Moment hierarchy for the mixed-field Ising antiferromagnet on the line graph of the simple cubic lattice, J = (1, 1), g = 10, h = 5

Spins 1/2 with Pauli matrices X, Y, Z sit on the infinite line graph of the simple cubic lattice (a site on each of its bonds, with two sites joined if those bonds meet). Its 3D cell has three sites (A1 to A3), and A2(0,1,0) is A2 shifted by (0,1,0) cells. Each cell's 15 bonds form two symmetry classes:
class 1, J₁ = 1: A1–A2, A1–A2(0,1,0), A1–A2(0,0,1), A1–A2(0,1,1), A1–A3, A1–A3(1,0,0), A1–A3(0,1,0), A1–A3(1,1,0), A2–A3, A2–A3(1,0,0), A2–A3(0,0,−1), A2–A3(1,0,−1) (making a connected net)
class 2, J₂ = 1: A1–A1(0,1,0), A2–A2(0,0,1), A3–A3(1,0,0) (making chains)
H = Σ J ZᵢZⱼ − h Σ Xᵢ − g Σ Zᵢ counts each bond once, with g = 10 and h = 5. Bound the ground-state energy per site, e.

Bounds and proved ranges are rounded outwards (lower ends down, upper ends up), and a tiny safety margin can shift even round values. Gaps and percentages come from the printed numbers.

Let z₁, z₂ be the means of ⟨ZZ⟩ over each class, x that of ⟨X⟩ over the sites and m that of ⟨Z⟩ over the sites. Then e = 4z₁ + z₂ − 5x − 10m. Squares give a first bound. Products are symmetrized, so that anticommuting strings cancel, and a string outside H is bounded by ±1.
Call A1 site 0 and A2, A3, A2(0,1,0), A2(0,0,1), A3(1,0,0), A3(0,1,0), A2(0,1,1), A3(1,1,0), A1(0,1,0), A1(0,−1,0) sites 1 to 10, with T₁ = Z₀Z₁+Z₀Z₂+Z₀Z₃+Z₀Z₄+Z₀Z₅+Z₀Z₆+Z₀Z₇+Z₀Z₈, T₂ = Z₀Z₉+Z₀Z₁₀, T₃ = X₀ and T₄ = Z₀. For V = −1.11 − 0.073 T₁ − 0.073 T₂ + 0.83 T₃ + T₄,
  0 ≤ V² = 1.2321 + 0.16206 T₁ + 0.16206 T₂ − 1.8426 T₃ − 2.22 T₄ + 0.005329 T₁² + 0.010658 T₁T₂ − 0.12118 T₁T₃ − 0.146 T₁T₄ + 0.005329 T₂² − 0.12118 T₂T₃ − 0.146 T₂T₄ + 0.6889 T₃² + 1.66 T₃T₄ + T₄².
On average T₁ = 8z₁, T₂ = 2z₂, T₃ = x, T₄ = m, T₁² ≤ 40 + 16z₁ + 8z₂, T₁T₂ ≤ 8 + 8z₁, T₁T₃ = 0, T₁T₄ = 8m, T₂² ≤ 4, T₂T₃ = 0, T₂T₄ = 2m, T₃² = 1, T₃T₄ = 0 and T₄² = 1, so 1.467008 z₁ + 0.366752 z₂ − 1.8426 x − 3.68 m ≥ −3.24074.
Multiplying by 125/46 gives e ≥ −8.80636 + R, with the remainder R = 0.01357 z₁ + 0.0034 z₂ + 0.00707 x (rounded away from zero). Since z₁ ≥ −1, z₂ ≥ −1 and x ≥ −1, R ≥ −0.02404. So e ≥ −8.8304.

Any state bounds e from above. These repeat a unit along the given cell vectors, perhaps with commuting or disjoint gates on top, so that interval arithmetic can evaluate them on the infinite lattice.
optimized unit | repeated by | e ≤
three unentangled spins | (1,0,0) (0,1,0) (0,0,1) | −8.2015
three spins with 15 commuting gates exp(−iθSᶻSᶻ), one a bond, in local axes | (1,0,0) (0,1,0) (0,0,1) | −8.2634
one 12-site cluster | (1,1,0) (1,0,−2) (1,−1,0) | −8.2360
one 12-site cluster joined by three 4-site gates | (1,1,0) (1,0,−2) (1,−1,0) | −8.2546

The matrix ⟨P†Q⟩ over any list of operators is positive semidefinite in every state. A ground state averaged over symmetries keeps its energy, so entries can be equated under translations and 48 point operations, and many vanish or coincide by spin symmetries and time reversal. Optimizing over the remaining entries, or moments, is a semidefinite program, whose dual certificate is verified in interval arithmetic. The list is centred on A1, with 1 included, and reach is the sum of an operator's sites' distances from the centre, in bonds. For example, with A1, A2, A1(0,1,0), A3 as sites 0 to 3, the matrix's real part includes
P \ Q | Z₀ | Z₁ | Z₂ | Z₃ | iY₀
Z₀ | 1 | z₁ | z₂ | z₁ | x
Z₁ | z₁ | 1 | ⟨Z₁Z₂⟩ | z₁ | 0
Z₂ | z₂ | ⟨Z₁Z₂⟩ | 1 | ⟨Z₁Z₂⟩ | 0
Z₃ | z₁ | z₁ | ⟨Z₁Z₂⟩ | 1 | 0
iY₀ | x | 0 | 0 | 0 | 1

rung | operators added (how many) | moments | e ≥ | relative gap to −8.2634 | uncertified z₁, z₂, x, m | seconds
1 | X, Y, Z to reach 1 (33); H's own bond strings to reach 1 (10) | 47 | −8.2702 | 0.082% | 0.33, 0.33, 0.79, 0.60 | <0.1
2 | H's own bond strings to reach 3 (80) | 220 | −8.2695 | 0.074% | 0.33, 0.33, 0.79, 0.60 | 0.1
3 | other Pauli strings on bonds to reach 1 (80) | 455 | −8.2676 | 0.051% | 0.33, 0.33, 0.79, 0.60 | 0.4
4 | X, Y, Z to reach 2 (171); H's own bond strings to reach 4 (196) | 1463 | −8.2669 | 0.042% | 0.33, 0.33, 0.79, 0.60 | 7

Starting from rung 3's −8.2676, each group of operators is either dropped or extended by one shell, and the extensions' gains were used to choose rung 4:
operators | e ≥ if dropped | next reach (how many) | moments | e ≥ if extended
X, Y, Z | −8.2705 | 2 (171) | 985 | −8.2669
H's own bond strings | −8.2689 | 4 (196) | 907 | −8.2674
other Pauli strings on bonds | −8.2695 | 2 (240) | 1349 | −8.2672
Dropping X, Y, Z costs most, 0.0029 or 69% of that rung's gap. Of the extensions that were run, that of X, Y, Z gains most, 0.0007 or 17% of that rung's gap.

Rung 4 raises the −8.8304 worked out above to −8.2669, with a separate certificate that isn't printed. So −8.2669 ≤ e ≤ −8.2634, which is 0.0619 to 0.0654 below the unentangled state's −8.2015. Minimizing and maximizing a mean under rung 3 and e ≤ −8.2634 bounds it too.
symmetry-averaged mean | rung 4, uncertified | best trial state | proved range
z₁ | 0.333 | 0.336 | 0.304 to 0.360
z₂ | 0.333 | 0.336 | 0.300 to 0.363
x | 0.790 | 0.791 | not run
m | 0.598 | 0.599 | 0.577 to 0.618
ZZ on A1–A1(1,0,0) (2 steps) | 0.360 | not run | 0.319 to 0.398
ZZ on A1–A2(1,0,0) (2 steps) | 0.359 | not run | 0.328 to 0.390
ZZ on A1–A1(1,0,1) (3 steps) | 0.357 | not run | not run
ZZ on A1–A1(1,1,1) (3 steps) | 0.356 | not run | not run

At other values of h, rung 3 and a state with commuting gates, its repeating unit and angles chosen afresh for each row, give these bounds, beside the rung's uncertified means:
h | e ≥ | e ≤ | relative gap | z₁ | z₂ | x | m | ZZ on A1–A1(1,0,0)
2 | −6.0713 | −6.0614 | 0.16% | 0.51 | 0.51 | 0.65 | 0.73 | 0.54
3 | −6.7564 | −6.7492 | 0.11% | 0.44 | 0.44 | 0.71 | 0.68 | 0.47
4 | −7.4931 | −7.4877 | 0.072% | 0.38 | 0.38 | 0.76 | 0.64 | 0.41
6 | −9.0712 | −9.0680 | 0.035% | 0.29 | 0.29 | 0.82 | 0.56 | 0.32
7 | −9.8982 | −9.8956 | 0.026% | 0.26 | 0.26 | 0.84 | 0.53 | 0.29
9 | −11.6063 | −11.6046 | 0.015% | 0.21 | 0.21 | 0.87 | 0.48 | 0.24